Ising model on the lattice of corner-sharing octahedra, with J₁, J₂, J₂′, J₄ and h

The infinite lattice of corner-sharing octahedra consists of the integer points (x, y, z) with exactly one odd coordinate, with metric R² = x² + y² + z². Each site has a spin σ = ±1, and H = Σ J σᵢσⱼ − Σ h σᵢ, counting each pair once, with couplings labelled by symmetry class.

class | R² | example | pairs per site
1 | 2 | (1,0,0) to (0,1,0) | 4
2 | 4 | (0,1,0) to (2,1,0), ends share 2 class-1 neighbours | 2
2′ | 4 | (−1,0,0) to (1,0,0), ends share 4 class-1 neighbours | 1
4 | 8 | (−1,0,0) to (1,2,0), a site at its midpoint | 4

Bound the ground-state energy per site, E₀, for (J₁, J₂, J₂′, J₄, h) = (3, −3, −2, 2, 21), (3, 1, −1, −1, 25), (5, 2, 1, 1, 34), (8, 3, 3, 1, 61), (8, −1, 3, 1, 16) and (5, 2, 2, 1, 5).

With spatial averages M = ⟨σ⟩ and C = ⟨σᵢσⱼ⟩, the energy per site is E = 4J₁C₁ + 2J₂C₂ + J₂′C₂′ + 4J₄C₄ − hM. An inequality that holds in every state of a small cluster can be averaged over all the cluster's symmetry images. That makes it a linear constraint on these moments in any configuration, periodic or not. Below, a, b, c, … are the values on a cluster's sites, in order, and brackets give the classes of their pairs. Each step adds a constraint that the last optimum violates, and minimizes E again. The steps were picked from a wider search, with the final certificate known.

For (3, −3, −2, 2, 21), E = −21M + 12C₁ − 6C₂ − 2C₂′ + 8C₄. Term by term, E ≥ −49 at the moments (M, C₁, C₂, C₂′, C₄) = (1, −1, 1, 1, −1).
On the pair a (1,0,0), b (0,1,0) [in class 1], L₁ = ⟨(1−a)(1−b)⟩ = 1 − 2M + C₁ ≥ 0. It was −2 at the last optimum; now linear programming gives E ≥ −28 at (0, −1, 1, 1, −1).
On the right triangle a (−1,0,0), b (1,0,0), c (1,2,0) [bc in class 2; ab in 2′; ac in 4], ⟨(a−b+c)²⟩ = 3 − 2C₂ − 2C₂′ + 2C₄ ≥ 1, as the sum is odd, so L₂ = 1 − C₂ − C₂′ + C₄ ≥ 0. It was −2; now E ≥ −24 at (0, −1, 1, −1, −1).
On (0,−1,0), (1,0,0), (2,1,0) [ab, bc in 1; ac in 4], (a+b+c)² ≥ 1 gives L₃ = 1 + 2C₁ + C₄ ≥ 0. It was −2; now E ≥ −45/2 at (1/2, 0, 1, −1, −1).
On (−1,0,0), (1,2,0) [in class 4], L₄ = ⟨(1−a)(1−b)⟩ = 1 − 2M + C₄ ≥ 0. It was −1; now E ≥ −19 at (1/3, −1/3, 1, −1/3, −1/3).
On the tetrahedron a (−1,0,0), b (1,0,0), c (0,1,0), d (0,0,1) [ac, ad, bc, bd, cd in 1; ab in 2′], ⟨(a+b+c+d−1)²⟩ = 5 − 8M + 10C₁ + 2C₂′ ≥ 1, so L₅ = 2 − 4M + 5C₁ + C₂′ ≥ 0. It was −4/3; now E ≥ −33/2 at (1/2, 0, 1, 0, 0).
On a (0,−1,0), b (−1,0,0), c (1,0,0), d (0,1,0), e (0,0,1) [ab, ac, ae, bd, be, cd, ce, de in 1; ad, bc in 2′], ⟨(a+b+c+d+e−2)²⟩ = 9 − 20M + 16C₁ + 4C₂′ ≥ 1, so L₆ = 2 − 5M + 4C₁ + C₂′ ≥ 0. It was −1/2; now E ≥ −15 at (3/5, 1/5, 1, 1/5, 1/5).
The certificate is E + 15 = 5L₂ + 3L₄ + 3L₆ + (1 − C₂), in which no term is negative. From above, a search of periodic cells suggests σ = −1 only at (0,1,0), (0,0,1), (0,2,1), (0,1,2), with periods (2,0,0), (0,4,0), (0,0,4) (12-site cell). Per cell 24 of 48, 0 of 24, 8 of 12 and 32 of 48 pairs are antiparallel, and the moments are (1/3, 0, 1, −1/3, −1/3), so E₀ = −15.
Relative to the ordering energy (a uniformly random configuration’s energy minus this one’s), 15, the gap went 227%, 87%, 60%, 50%, 27%, 10%, 0, and dropping one constraint reopens it to 44% (L₂), 40% (L₄) or 10% (L₆). The simpler choice of σ = −1 only where z ≡ 1 mod 4 (6-site cell) has moments (2/3, 1/3, 1, 1/3, 1/3), so the certificate's nonzero term is L₆ = 1/3, and it lies 3·(1/3) = 1 above the lower bound.

For (3, 1, −1, −1, 25), E = −25M + 12C₁ + 2C₂ − C₂′ − 4C₄. With L₁ to L₆, E ≥ −20 at (1, 1, −1, 1, 1).
On (0,1,0), (2,1,0) [in class 2], L₇ = ⟨(1−a)(1−b)⟩ = 1 − 2M + C₂ ≥ 0. It was −2; now E ≥ −18 at (1/3, −1/3, −1/3, 1, 1).
On the sites of L₂, (b+c−a)² ≥ 1 gives L₈ = 1 + C₂ − C₂′ − C₄ ≥ 0. It was −4/3; now E ≥ −82/5 at (3/5, 1/5, 1/5, 1/5, 1).
On the regular octahedron a (0,0,−1), b (0,−1,0), c (−1,0,0), d (1,0,0), e (0,1,0), f (0,0,1) [ab, ac, ad, ae, bc, bd, bf, ce, cf, de, df, ef in 1; af, be, cd in 2′], ⟨(a+b+c+d+e+f−3)²⟩ = 15 − 36M + 24C₁ + 6C₂′ ≥ 1, so L₉ = 7 − 18M + 12C₁ + 3C₂′ ≥ 0. It was −4/5; now E ≥ −49/3 at (2/3, 1/3, 1/3, 1/3, 1).
The certificate is E + 49/3 = 11L₁ + (3/4)L₇ + (5/4)L₈ + (1/12)L₉ + (11/4)(1 − C₄). Take σ = −1 only at (0,0,1), with periods (2,2,0), (2,0,2), (0,2,2) (6-site cell). Per cell 8 of 24, 4 of 12, 2 of 6 and 0 of 24 pairs are antiparallel, which matches the optimum, so E₀ = −49/3.
Relative to the ordering energy, 49/3, the gap went 22%, 10%, 0.41%, 0, and dropping one constraint reopens it to 22% (L₁), 6.1% (L₇), 10% (L₈) or 0.41% (L₉). For general couplings the multipliers are h − 4J₁ − 4J₂ − 2J₂′ on L₁, (4J₂ + 2J₂′ + h − 8J₁)/4 on L₇, (8J₁ + 4J₂ − 2J₂′ − h)/4 on L₈, (8J₁ + 4J₂ + 2J₂′ − h)/12 on L₉ and (2J₂′ + h − 8J₁ − 4J₂ − 16J₄)/4 on (1 − C₄). Varying h alone, the proof holds for 22 ≤ h ≤ 26. Below 22 the structure is beaten by σ = −1 only where z ≡ 1 mod 2 (3-site cell), with moments (1/3, −1/3, 1, 1, 1). Above 26 it is beaten by σ = +1 everywhere, with moments (1, 1, 1, 1, 1).

For (5, 2, 1, 1, 34), E = −34M + 20C₁ + 4C₂ + C₂′ + 4C₄. With L₁ to L₉, E ≥ −59/3 at (1/3, −1/3, −1/3, 1, −1/3).
On a (1,0,0), b (3,0,0), c (0,1,0), d (2,1,0), e (1,2,0), f (0,0,1), add these lines, whose means follow the arrows:
  −f − 3b − 4(a + c + d + e) → −20M
  2(ac + ad + bd + ce + de) + af + cf → 12C₁
  2(ae + cd) → 4C₂
  ab → C₂′
  2be → 2C₄
  bc − bf → 0, in a further class 5, with R² = 10
Over 2⁶ states the least sum is −9, so L₁₀ = 9 − 20M + 12C₁ + 4C₂ + C₂′ + 2C₄ ≥ 0. It was −8/3; now E ≥ −179/11 at (5/11, −1/11, 5/33, 25/33, −1/11).
On a (0,0,−1), b (0,−1,0), c (1,0,0), d (2,1,0), e (1,2,0), f (2,0,1), add:
  e − 2(b + d) − 3(a + c + f) → −12M
  2(ac + cf) + ab + bc + cd + df → 8C₁
  −ce → −C₂
  2af + bd → 3C₄
  ad + bf − (ae + ef) → 0, in a further class 3, with R² = 6
Over 2⁶ states the least sum is −6, so L₁₁ = 6 − 12M + 8C₁ − C₂ + 3C₄ ≥ 0. It was −20/33; now E ≥ −16 at (1/2, 0, 0, 1, 0).
The certificate is E + 16 = (13/5)L₁ + (3/20)L₂ + (1/5)L₄ + (23/20)L₁₀ + (9/20)L₁₁. Take σ = −1 only at (2,1,0), (2,3,0), (0,0,1), (1,2,2), (3,2,2), (0,0,3), with periods (4,0,0), (0,4,0), (0,0,4) (24-site cell). Per cell 48 of 96, 24 of 48, 0 of 24 and 48 of 96 pairs are antiparallel, which matches the optimum, so E₀ = −16.
Relative to the ordering energy, 16, the gap went 23%, 1.7%, 0, and dropping one constraint reopens it to 1.3% (L₁), 11% (L₁₀) or 1.7% (L₁₁). Dropping just L₂ or L₄ costs nothing. As C₂ = −L₁ + (1/4)L₂ + (1/4)L₁₀ − (1/4)L₁₁, any configuration within ε of E₀ has −(5/9)ε ≤ C₂ ≤ (5/3)ε.

For (8, 3, 3, 1, 61), E = −61M + 32C₁ + 6C₂ + 3C₂′ + 4C₄. With L₁ to L₁₁, E ≥ −590/21 at (11/21, 1/21, 1/21, 13/21, 1/21).
On a (0,−1,0), b (−1,0,0), c (1,0,0), d (0,1,0), e (2,1,0), f (1,2,0), g (2,0,1), add:
  −g − 2b − 3(a + c + d + e + f) → −18M
  ab + ac + bd + cd + ce + cg + df + ef + eg → 9C₁
  cf + de → 2C₂
  ad → C₂′
  ae + bf → 2C₄
  af − bg → 0, in class 5
Over 2⁷ states the least sum is −8, so L₁₂ = 8 − 18M + 9C₁ + 2C₂ + C₂′ + 2C₄ ≥ 0. It was −4/21; now E ≥ −167/6 at (1/2, 0, 0, 2/3, 1/6).
The certificate is E + 167/6 = (65/8)L₁ + (3/4)L₇ + (1/3)L₉ + (5/8)L₁₀ + (11/8)L₁₂. Take σ = −1 only at (0,0,−1), (2,1,0), (0,3,0), (0,0,1), (1,2,2), (3,2,2), with periods (4,0,0), (2,4,0), (2,0,4) (24-site cell). Per cell 48 of 96, 24 of 48, 4 of 24 and 40 of 96 pairs are antiparallel, which matches the optimum, so E₀ = −167/6.
Relative to the ordering energy, 167/6, the gap went 0.94%, 0, and dropping one constraint reopens it to 3.0% (L₁), 0.60% (L₇), 0.60% (L₉), 0.60% (L₁₀) or 0.94% (L₁₂). The simpler choice of σ = −1 only at (1,2,0), (0,0,1), (1,2,2), with periods (2,0,0), (0,4,0), (0,2,4) (12-site cell) has moments (1/2, 0, 1/3, 2/3, 1/6), so the certificate's nonzero terms are L₇ = 1/3, L₁₀ = 4/3 and L₁₂ = 2/3, and it lies (3/4)·(1/3) + (5/8)·(4/3) + (11/8)·(2/3) = 2 above the lower bound.

For (8, −1, 3, 1, 16), E = −16M + 32C₁ − 2C₂ + 3C₂′ + 4C₄. With L₁ to L₁₂, E ≥ −19 at (−1/2, −1, 1, 1, 1).
On (1,0,0), (0,1,0), (0,0,1) [all pairs in class 1], (a+b+c)² ≥ 1 gives L₁₃ = 1 + 3C₁ ≥ 0. It was −2; now E ≥ −15 at (0, −1/3, 1, −1/3, −1/3).
On the sites of L₉, ⟨(a+b+c+d+e+f−1)²⟩ = 7 − 12M + 24C₁ + 6C₂′ ≥ 1, so L₁₄ = 1 − 2M + 4C₁ + C₂′ ≥ 0. It was −2/3; now E ≥ −193/15 at (1/5, −1/3, −1/15, 11/15, −1/3).
On a (0,0,−1), b (0,−1,0), c (−1,0,0), d (1,0,0), e (0,1,0), f (2,1,0), g (1,2,0), k (0,0,1), add:
  −(a + b + c + d + e + f + g + k) → −8M
  2(bd + ce) + ab + ac + ad + ae + bk + ck + df + dk + eg + ek + fg → 15C₁
  ak → C₂′
  bf + cg → 2C₄
Over 2⁸ states the least sum is −6, so L₁₅ = 6 − 8M + 15C₁ + C₂′ + 2C₄ ≥ 0. It was −8/15; now E ≥ −37/3 at (1/3, −1/3, 1/3, 1, 1/3).
The certificate is E + 37/3 = 2L₂ + (1/3)L₁₃ + 4L₁₄ + L₁₅. Take σ = −1 only where 2x + z ≡ 0 mod 4 (6-site cell). Per cell 16 of 24, 4 of 12, 0 of 6 and 8 of 24 pairs are antiparallel, which matches the optimum, so E₀ = −37/3.
Relative to the ordering energy, 37/3, the gap went 54%, 22%, 4.3%, 0, and dropping one constraint reopens it to 14% (L₂), 2.2% (L₁₃), 22% (L₁₄) or 4.3% (L₁₅). For general couplings the multipliers are −2J₂ on L₂, (4J₁ + J₂ + 2J₄ − 2h)/3 on L₁₃, (h − 8J₂ − 16J₄)/2 on L₁₄, J₂ + 2J₄ on L₁₅ and (h − 2J₂ − 2J₂′ − 12J₄)/2 on (1 − C₂′). Varying J₂′ alone, the proof holds for J₂′ ≤ 3.

For (5, 2, 2, 1, 5), E = −5M + 20C₁ + 4C₂ + 2C₂′ + 4C₄. With L₁ to L₁₅, E ≥ −34/3 at (0, −1/3, −1, 1/3, −1/3).
On the square a (1,0,0), b (0,1,0), c (2,1,0), d (1,2,0) [ab, ac, bd, cd in 1; ad, bc in 2], ⟨(a+b+c+d−1)²⟩ = 5 − 8M + 8C₁ + 4C₂ ≥ 1, so L₁₆ = 1 − 2M + 2C₁ + C₂ ≥ 0. It was −2/3; now E ≥ −11 at (−1/3, −1/3, −1, −1/3, −1/3).
On a (0,0,−1), b (2,0,−1), c (0,−1,0), d (2,−1,0), e (−1,0,0), f (1,0,0), g (0,1,0), k (2,1,0), l (1,2,0), m (0,0,1), o (2,0,1), add:
  6(fg + fk + gl + kl) + 4(df + eg) + 2(af + bd + bf + ce + cf + do + fm + fo) + ac + ag + cm + gm → 52C₁
  6gk + 4fl + ab + mo → 12C₂
  2(bo + cg + dk + ef) → 8C₂′
  6el + 2(ck + dg) + ao + bm → 12C₄
  ad + ak + dm + km − 2(bl + lo) → 0, in class 3
  4ek + 2cl − 2(be + de + eo) → 0, in class 5
Over 2¹¹ states the least sum is −20, so L₁₇ = 5 + 13C₁ + 3C₂ + 2C₂′ + 3C₄ ≥ 0. It was −4; now E ≥ −41/5 at (1/15, −1/3, −1/5, 7/15, −1/3).
On a (0,0,−1), b (2,2,−1), c (0,−1,0), d (−1,0,0), e (1,0,0), f (0,1,0), g (2,1,0), k (1,2,0), l (0,0,1), m (2,0,1), o (0,2,1), p (2,−1,2), r (1,0,2), s (0,1,2), t (−1,2,2), add:
  −2(a + b + c + d + e + f + l + p + t) − 3(g + k + m + o + r + s) → −36M
  4(eg + em + fk + fo + gm + ko + lr + ls + rs) + 3(gk + mr + os) + ae + af + bg + bk + ce + cl + df + dl + ef + el + fl + mp + ot + pr + st → 60C₁
  ek + er + fg + fs + lm + lo → 6C₂
  2(am + ao + bm + bo + cg + cs + dk + dr + gp + kt + ps + rt) → 24C₄
  ag + ak + be + bf + cm + cr + do + ds + ep + ft + lp + lt − (eo + es + fm + fr + gl + go + gr + kl + km + ks + ms + or) → 0, in class 3
  2(ab + cp + dt) − 2(gs + kr + mo) → 0, in a further class 4′, with R² = 8
Over 2¹⁵ states the least sum is −30, so L₁₈ = 5 − 6M + 10C₁ + C₂ + 4C₄ ≥ 0. It was −4/15; now E ≥ −316/39 at (2/39, −1/3, −3/13, 17/39, −11/39).
On a cluster of 11 sites, optimized weights (not listed), checked on all 2¹¹ states, give L₁₉ = 35 + 107C₁ + 12C₂ + 16C₂′ + 18C₄ ≥ 0. It was −20/13; now E ≥ −8 at (0, −1/3, −1/3, 2/3, −1/3).
The certificate is E + 8 = (2/15)L₁₃ + (29/20)L₁₆ + (7/15)L₁₇ + (7/20)L₁₈ + (1/15)L₁₉. Take σ = −1 only at (1,0,−2), (0,1,−2), (0,1,0), (1,2,0), (0,3,0), (0,0,1), (2,0,1), (2,1,2), (1,2,2), (0,0,3), (0,2,3), (1,0,4), with periods (4,0,0), (0,4,0), (2,2,4) (24-site cell). Per cell 64 of 96, 32 of 48, 4 of 24 and 64 of 96 pairs are antiparallel, which matches the optimum, so E₀ = −8.
Relative to the ordering energy, 8, the gap went 42%, 38%, 2.5%, 1.3%, 0, and dropping one constraint reopens it to 7.6% (L₁₆), 7.8% (L₁₇), 1.7% (L₁₈) or 1.3% (L₁₉). Dropping just L₁₃ costs nothing. As C₂′ = 2/3 − (127/60)L₁₃ + (9/20)L₁₆ − (7/10)L₁₇ − (3/20)L₁₈ + (3/20)L₁₉, any configuration within ε of E₀ has 2/3 − (127/8)ε ≤ C₂′ ≤ 2/3 + (9/4)ε.

The searches whose results were kept took 2 s.